A ground-state bootstrap for the ladder with Ising legs and Heisenberg rungs in a field

Each cell n ∈ ℤ has two spins ½, with Pauli matrices (Xₙ, Yₙ, Zₙ) and (X′ₙ, Y′ₙ, Z′ₙ), and

H = Σₙ [XₙXₙ₊₁ + X′ₙX′ₙ₊₁ − 0.5 (XₙX′ₙ + YₙY′ₙ + ZₙZ′ₙ) − 1.5 (Zₙ + Z′ₙ)].

Without a trial state, bound ⟨Z′ₙ⟩ and the energy per cell, e, in every translation-invariant ground state.

Bounds are rounded outwards (lower ones down, upper ones up). Widths and percentages come from the printed bounds.

A ground state is stationary and no local operator A can lower its energy, so ⟨[H, A]⟩ = 0 and ⟨A†[H, A]⟩ ≥ 0. For example,

[H, Xₙ] = 2i(−1.5Yₙ − 0.5YₙZ′ₙ + 0.5ZₙY′ₙ),
[H, Zₙ] = 2i(−0.5XₙY′ₙ + 0.5YₙX′ₙ − Xₙ₋₁Yₙ − YₙXₙ₊₁),
[H, X′ₙ] = 2i(−1.5Y′ₙ + 0.5YₙZ′ₙ − 0.5ZₙY′ₙ),
[H, Z′ₙ] = 2i(0.5XₙY′ₙ − 0.5YₙX′ₙ − X′ₙ₋₁Y′ₙ − Y′ₙX′ₙ₊₁).

A semidefinite program over locally translation-invariant density matrices on five spins (ordered 1, 1′, 2, …) gives only ⟨Z′ₙ⟩ ≥ −1. Each line adds one equation, or the real part of one inequality, rescaled and with its strings translated to the origin. It was picked for its gain and brevity, from up to 12 violated ones tried at that step. Its value at the previous optimum and the program's new bound follow.
- A = X′₁ + iY′₁: ⟨2Z₁ − 6Z′₁ − X₁X′₁ − Y₁Y′₁ − 2Z₁Z′₁ + 4X′₁X′₂⟩ ≤ −6 (was 6.00), and now ⟨Z′ₙ⟩ ≥ −0.055.
- A = 2X₁ + iY₁: ⟨15Z₁ − 4Z′₁ + X₁X′₁ + 4Y₁Y′₁ + 5Z₁Z′₁ − 4X₁X₂⟩ ≥ 12 (was −11.94), and now ⟨Z′ₙ⟩ ≥ 0.395.
- A = 2X′₁ + iY′₁: ⟨4Z₁ − 15Z′₁ − X₁X′₁ − 4Y₁Y′₁ − 5Z₁Z′₁ + 4X′₁X′₂⟩ ≤ −12 (was −9.11), and now ⟨Z′ₙ⟩ ≥ 0.497.
- A = 2X₁X′₁ + iX₁Y′₁ + iY₁X′₁: ⟨6Z₁ + 6Z′₁ − 6Z₁Z′₁ − X₁X₂ − X′₁X′₂⟩ ≥ 6 (was 3.78), and now ⟨Z′ₙ⟩ ≥ 0.551.

Starting afresh from ⟨Z′ₙ⟩ ≤ 1:
- A = Y₁X′₁: ⟨Z₁ − Z′₁ − 3X₁X′₁ + 3Y₁Y′₁ − 2Z₁X′₁X₂ − 2X₁Z₂X′₂⟩ = 0 (was −1.00), and still ⟨Z′ₙ⟩ ≤ 1.
- A = X₁Y₂: ⟨2Z₁ + 3X₁X₂ − 3Y₁Y₂ − Y₁Z′₁Y₂ + Z₁Y′₁Y₂ + X₁X₂Z′₂ − X₁Z₂X′₂ + 2X₁Z₂X₃⟩ = 0 (was 1.99), and now ⟨Z′ₙ⟩ ≤ 1.000.
- A = Z₁X′₁Y₂: ⟨Y′₁Y₂ − Y₁Y₂ − 3Z₁X′₁X₂ + 3Z₁Y′₁Y₂ − Z₁X′₁X₂Z′₂ + Z₁X′₁Z₂X′₂ − 2Z₁X′₁Z₂X₃ + 2X₁Y₂X′₂Y₃⟩ = 0 (was −0.19), and still ⟨Z′ₙ⟩ ≤ 1.000.
- A = X₁Y′₁: ⟨Z₁ − Z′₁ + 3X₁X′₁ − 3Y₁Y′₁ + 2X′₁X₂Z′₂ + 2X₁Z′₁X′₂⟩ = 0 (was −0.18), and now ⟨Z′ₙ⟩ ≤ 0.996.

Starting afresh from e ≤ 3.362:
- A = 2Y₁X′₁ + iY₁Y′₁: ⟨15Z₁ + 15Z′₁ + 4X₁X′₁ + 4Y₁Y′₁ − 12Z₁Z′₁ − 20X₁X₂ − 4X′₁X′₂ + 8X₁Z′₁X₂ + 8X₁X₂Z′₂⟩ ≥ 12 (was −47.63), and now e ≤ 1.279.
- A = Y₁ + 2iX′₁ − 2Y′₁: ⟨7Z₁ − 22Z′₁ − 15X₁X′₁ − 10Y₁Y′₁ − 13Z₁Z′₁ + 4X₁X₂ + 16X′₁X′₂ − 4Z₁X′₁X₂ − 4X₁Z₂X′₂⟩ ≤ −24 (was 39.22), and now e ≤ 0.259.
- A = 2X₁ + iY₁: ⟨15Z₁ − 4Z′₁ + X₁X′₁ + 4Y₁Y′₁ + 5Z₁Z′₁ − 4X₁X₂⟩ ≥ 12 (was −20.52), and now e ≤ −2.340.

The state may be averaged over complex conjugation and over the Pauli strings that commute with H, which settles many equations. With the remaining ones that fit the window (for single strings A within it), and the inequalities of all A on k adjacent spins, the bounds are as follows. Widths are those of e, relative to the estimate |e| ≈ 3.78459 from the trial state below.

spins | k | equations | ⟨Z′ₙ⟩ | e | width / |e| | time
4 | 1 | 2 | 0.579 to 1 | −4.012 to −3.324 | 18% | 0.1 s
5 | 2 | 13 | 0.683 to 0.982 | −3.9056 to −3.503 | 11% | 0.6 s
6 | 3 | 80 | 0.775 to 0.958 | −3.854 to −3.626 | 6.0% | 12 s

A matrix-product state of bond dimension 32 has ⟨Z′ₙ⟩ = 0.8982 and proves e ≤ −3.78459. On five spins:

conditions | ⟨Z′ₙ⟩
equations only | −0.976 to 0.989
equations, k = 1 | 0.651 to 0.988
equations, k = 2 | 0.683 to 0.982
e ≤ −3.78459 only | 0.601 to 0.990
equations, k = 2, e ≤ −3.78459 | 0.736 to 0.959

The interval from commutators, of width 0.299, is 1.3 times narrower than the one from the trial energy, of width 0.389. On five spins positivity alone gives e ≥ −3.9270, and commutators raise that to −3.9056, closing about 15% of its gap to −3.78459. Without a trial state, the best bounds are 0.775 ≤ ⟨Z′ₙ⟩ ≤ 0.958 and −3.854 ≤ e ≤ −3.626. They come from the first table's row for six spins. The programs' certificates are not printed.